Random springs in a harmonic hexagonal close-packed lattice: the zero-point energy

Atoms of mass 1 on the infinite hexagonal close-packed lattice have one displacement x each. A site has 6 in-plane bonds and 6 interlayer bonds. A bond costs ½K(x_i − x_j)², with K = 1 (in-plane) and 2 (interlayer), and each site has a tether 2x². Independently, with probability 1/2, each bond has its stiffness multiplied by 9.
Bound the quantum ground-state energy per atom, e, with ħ = 1.

Bounds and ranges, including those in percent, are rounded outwards (lower ends down, upper ends up). Gaps and other percentages come from the printed bounds.

Let ξ = 1 or 9 be the factor on a bond's stiffness, so that ξ_k = ⟨ξᵏ⟩ = 5, 41, 365, 3281. With D the force-constant matrix in mass-weighted coordinates, e = ½ tr √D per atom. This is 2.3228 to 2.3229 if every ξ = 1, and 6.3463 to 6.3464 if every ξ = 9. It is jointly concave in the ξ's and, as a trace norm, jointly convex in their square roots. By Jensen's inequality, the uniform crystal with ξ = 5 gives e ≤ 4.780, and that with ξ = 4 = ⟨√ξ⟩² gives e ≥ 4.299. Raising one ξ lowers D^(−1/2), and with it the slope of e in any other, so e is also concave in the probability. Two pure domains thus give e ≥ 1/2 × 2.3228 + 1/2 × 6.3463 ≥ 4.334.

At most μ₀ = 1 mode per atom can have ω > 0. The moments μ_k = tr Dᵏ per atom are sums over closed walks on the springs. Staying on one has the weight K(1/m_i + 1/m_j), and stepping to another at the same atom ±K/m (a tether is a spring with one end fixed). Using one bond j times brings a factor ξ_j:
μ₁ = 4 + 18ξ₁ = 94
μ₂ = 16 + 144ξ₁ + 60ξ₂ + 294ξ₁² = 10546
μ₃ = 64 + 864ξ₁ + 720ξ₂ + 3528ξ₁² + 216ξ₃ + 2916ξ₁ξ₂ + 4164ξ₁³ = 1319224
μ₄ = 256 + 4608ξ₁ + 5760ξ₂ + 28224ξ₁² + 3456ξ₃ + 46656ξ₁ξ₂ + 66624ξ₁³ + 816ξ₄ + 13920ξ₁ξ₃ + 7182ξ₂² + 84540ξ₁²ξ₂ + 48576ξ₁⁴ = 177286714

Now 2e sums ω over the modes, and μ_k sums ω²ᵏ. By Hölder's inequality, e ≤ ½√(μ₀μ₁) ≤ 4.8477 and e ≥ ½√(μ₁³/μ₂) ≥ 4.4372. Polynomials that are nonnegative for ω ≥ 0 and have no odd power beyond ω, summed over the modes, do better:
(ω − 7)²(ω − 12)²(ω² + 38ω + 445) = ω⁶ − 470ω⁴ + 121165ω² − 1152312ω + 3139920 ≥ 0, so 2304624e ≤ 3139920μ₀ + 121165μ₁ − 470μ₂ + μ₃, or e ≤ 4.7262.
ω(ω − 8)²(ω − 12)²(31ω³ + 1240ω² + 17776ω + 96000) = 31ω⁸ − 13472ω⁶ + 2207488ω⁴ − 204816384ω² + 884736000ω ≥ 0, so 1769472000e ≥ 204816384μ₁ − 2207488μ₂ + 13472μ₃ − 31μ₄, or e ≥ 4.6619.

Such polynomials with n double roots need the moments up to μ_2n, and the best roots are Gauss nodes. The moments are exact, from an expansion in the fluctuations of ξ with the listed number of terms.
n | μ_2n/μ_(2n−1) | terms | e ≥ | e ≤ | gap/upper bound | seconds from n − 1 to n
2 | 134 | 927 | 4.663 | 4.726 | 1.3% | 0.006
3 | 147 | 22459 | 4.6989 | 4.7150 | 0.34% | 0.07
4 | 154 | 532900 | 4.7074 | 4.7131 | 0.12% | 3
In all, 4.7074 ≤ e ≤ 4.7131.

The random mixture lies 8.5% to 8.8% above two pure domains. At other probabilities, with n = 3:
probability | μ₁ | μ₂ | e ≥ | e ≤ | excess over domains
0.1 | 36.4 | 1767.76 | 2.8869 | 2.9044 | 5.9% to 6.6%
0.25 | 58 | 4354 | 3.6434 | 3.6645 | 9.4% to 10.1%
0.75 | 130 | 19090 | 5.5764 | 5.5887 | 4.4% to 4.7%
0.9 | 151.6 | 25345.36 | 6.0449 | 6.0555 | 1.6% to 1.9%